Local energies of the spin-(½, 1) Ising bond-alternating chain with a field along x

Each cell n ∈ ℤ has spins aₙ and bₙ of lengths ½ and 1 (ħ = 1), and

H = Σₙ [−aᶻₙbᶻₙ − 0.5 bᶻₙaᶻₙ₊₁ − 0.75 (aˣₙ + bˣₙ)].

Bound the ground-state energy per cell, e, by Barta's inequality with Jastrow functions.

Bounds are rounded outwards (lower ones down, upper ones and ⟨H⟩ up), but a fraction's decimal after ≈ is rounded to the nearest. Gaps come from the printed bounds.

No off-diagonal element in the z basis is positive. The ground state is then nonnegative, so for any ψ > 0, e is an average of the local energy Hψ/ψ per cell over configurations, and at least its minimum. For spins of length s and z component m, put ψ = φ Π √binomial(2s, s + m). A step from m to m ± 1 then contributes s ∓ m in place of a square root. A pattern lists the sites in the order a₁, b₁, a₂, … and repeats. In patterns, +, 0 and − are m = 1, 0 and −1.

For φ = 1 the local energy is −1.875 on ↑+, −1.125 on ↑0, −0.375 on ↑−, −1.5 on ↑+↑0 and −1.375 on ↑+↓−, and a search of all patterns finds nothing lower than −1.875.

For φ = Πₙ u^((bᶻₙ)²), lowering aᶻₙ multiplies φ by 1; lowering bᶻₙ, by u^(−2bᶻₙ + 1) (with the values before the move).

pattern | local energy | at u = 8/5
↑+ | −1.125 − 0.75u⁻¹ | −1.59375
↑0 | −0.375 − 0.75u | −1.5750
↑− | 0.375 − 0.75u⁻¹ | −0.0938
↑+↑0 | −0.75 − 0.375(u⁻¹ + u) | −1.5844

Each piece of the local energy depends on at most two consecutive spins, so a configuration is a path through overlapping words, and the lowest is a cycle. The table shows a few, including the lowest from a search of them all, the pattern ↑+, so e ≥ −1.59375.

For φ = Πₙ u^(2 aᶻₙbᶻₙ) v^((bᶻₙ)²) w^(2 bᶻₙaᶻₙ₊₁), lowering aᶻₙ multiplies φ by u^(−2bᶻₙ) w^(−2bᶻₙ₋₁); lowering bᶻₙ, by u^(−2aᶻₙ) v^(−2bᶻₙ + 1) w^(−2aᶻₙ₊₁).

pattern | local energy | at u = 4/3, v = 9/8, w = 6/5
↑+ | −0.75 − 0.375u⁻²w⁻² − 0.75u⁻¹v⁻¹w⁻¹ | −1.3132
↑0 | −0.375 − 0.375(u⁻¹vw⁻¹ + uvw) | −1.3137
↑− | 0.75 − 0.75uv⁻¹w − 0.375u²w² | −1.2767
↑+↑0 | −0.375 − 0.1875(u⁻² + u⁻¹vw⁻¹ + w⁻² + uvw) − 0.375u⁻¹v⁻¹w⁻¹ | −1.2883
↑+↓0↓−↑0 | −0.125 − 0.1875(u⁻² + u⁻¹vw⁻¹ + w² + uvw) − 0.375u⁻¹v⁻¹w | −1.2698

With words of three spins, the search finds no cycle below the pattern ↑0, so e ≥ −3363/2560 ≈ −1.3137.

A matrix-product state of bond dimension 16 gives e ≤ −1.2400. Each row below optimizes one factor for every product of z components of its type and of even degree. Distances count places in the order above. The factors printed above were simplified, so a row of the same type can do better. A gap is the distance to −1.2400 as a fraction of |e| ≈ 1.2400.

products | factors | e ≥ | gap | some lowest patterns | ⟨H⟩ in ψ | time
one site | 1 | −1.589 | 28% | ↑+, ↑0 | −1.045 | 0.01 s
pairs, distance ≤ 1 | 3 | −1.311 | 5.7% | ↑+, ↑0, ↓+ | −1.2308 | 0.01 s
pairs, distance ≤ 2 | 5 | −1.274 | 2.7% | ↑+, ↑+↑0, ↑+↓− | −1.2373 | 0.01 s
pairs, distance ≤ 3 | 7 | −1.270 | 2.4% | ↑+, ↑+↑0, ↑+↓0 | −1.2377 | 0.06 s
pairs, distance ≤ 4 | 9 | −1.263 | 1.9% | ↑+↑0, ↑+↑+↑0, ↓0↓0↓− | −1.23957 | 0.09 s
pairs, distance ≤ 5 | 11 | −1.261 | 1.7% | ↑+↑0, ↑+↓+, ↑+↑+↑0 | not computed | 0.4 s
degree ≤ 4, distance ≤ 2 | 9 | −1.261 | 1.7% | ↑+, ↑0, ↑+↑0 | −1.23901 | 0.05 s
degree ≤ 4, distance ≤ 3 | 19 | −1.252 | 0.97% | ↑+, ↑0, ↓+ | −1.23971 | 0.4 s

So local energies and that state give −1.252 ≤ e ≤ −1.2400. The lower bound comes from the optimized factors of the row “degree ≤ 4, distance ≤ 3”, by a separate certificate that is not printed. For comparison, locally translation-invariant density matrices on five spins give e ≥ −1.2449 (0.2 s), a gap of 0.0049, which is 2.4 times narrower than the 0.0120 of local energies. Altogether, with those density matrices, −1.2449 ≤ e ≤ −1.2400.